A two-dimensional donor with Rashba and Dresselhaus couplings, in an in-plane Zeeman field

In effective atomic units, H = ½p² + σ_xp_y − 2σ_x − 1/r, with Pauli matrices σ. The Rashba and Dresselhaus constants are 0.5 and 0.5, with x along [110]. Enclose E, the second level with even parity under x → −x combined with σ_x, in the 2D continuum.

Bounds are rounded outwards (lower ones down, upper ones up). Gaps and percentages come from the printed numbers.

Without the attraction, H₀ has the lowest band ½p² − √((p_y − 2)²). At its minimum the spin lies along the field, and the energy is E₀ = −1²/2 − 2 = −2.5. Below, a label (m, spin) stands for its normalized projection on the mirror sector, so that m = 0 with ↑ has the spinor (|↑⟩ + |↓⟩)/√2.

Giving 0.195p² to the attraction puts its second level in this sector, n = 3/2, at −(2/9)/0.39. Then the band of H₀ − 0.195p² starts at −1²/1.22 − 2 = −172/61. Together, E ≥ −3.3895.

To prove E ≥ ε, show that H − ε has at most one negative eigenvalue. For a share t of the kinetic energy, write H − ε = [t(p² + λ²)/2 − 1/r] + W. The bracket is diagonal in the Sturmians, which are Coulomb functions with the common exponent λ and ⟨1/r⟩ = 1. Its entries are tλn − 1, with n = radial nodes + |m| + ½, so only the first few are negative. If W ≥ 0, then W ≥ WP(PWP)⁻¹PW for any projector P (Aronszajn), and with P on a few Sturmians that leaves a finite matrix.

Now P takes all Sturmians with n ≤ N. The upper bound is Rayleigh–Ritz's in the same shells, with its own λ, and both are checked in interval arithmetic.
N | functions | λ | t | lower | upper | gap/binding | seconds, given λ
3/2 | 4 | 1.4 | 0.33 | −3.07 | −2.22 | 3.8 | 0.009
5/2 | 9 | 1.4 | 0.25 | −2.92 | −2.50 | 1.9 | 0.01
9/2 | 25 | 1.2 | 0.21 | −2.785 | −2.678 | 0.48 | 0.01
13/2 | 49 | 1.2 | 0.177 | −2.736 | −2.7139 | 0.099 | 0.02
19/2 | 100 | 1.2 | 0.168 | −2.72305 | −2.72163 | 0.0064 | 0.03
27/2 | 196 | 1.2 | 0.168 | −2.722237 | −2.722210 | 1.2e-4 | 0.08
39/2 | 400 | 1.2 | 0.168 | −2.722222246 | −2.722222202 | 2.0e-7 | 0.4
The binding energy obeys 0.222222202 ≤ E₀ − E ≤ 0.222222246, and relative gaps use its lower end. The earlier lower bound falls short of the best upper one by 300% (shared kinetic energy).

Keeping only the lowest angular momenta, at N = 27/2 and the same λ, with t searched afresh:
max abs(m) | its weight in ψ at N = 39/2 (uncertified) | lower | upper
0 | 0.3087 | −3.54 | −2.22
1 | 0.3846 | −3.01 | −2.56
2 | 0.1833 | −2.84 | −2.670
3 | 0.0767 | −2.785 | −2.703
4 | 0.0297 | −2.758 | −2.7156

The best Ritz function's moments (uncertified) are ⟨1/r⟩ ≈ 0.444, ⟨r⟩ ≈ 3.15, ⟨σ_xp_y⟩ ≈ −1.00 and ⟨σ_x⟩ ≈ 1.00.

Other levels, bounded the same way:
sector | level | lower | upper | level − E ≥ | ≤
odd mirror parity | 1 | −2.72223 | −2.72222 | −0.00001 | 0.00001
even mirror parity | 1 | −4.50001 | −4.49997 | −1.77779 | −1.77774

Varying the Zeeman field:
Zeeman field | E₀ | binding at least | at most
0 | −0.5 | 0.22222 | 0.22223
1 | −1.5 | 0.22222 | 0.22223
2 | −2.5 | 0.22222 | 0.22223
4 | −4.5 | 0.22222 | 0.22223
8 | −8.5 | 0.22222 | 0.22223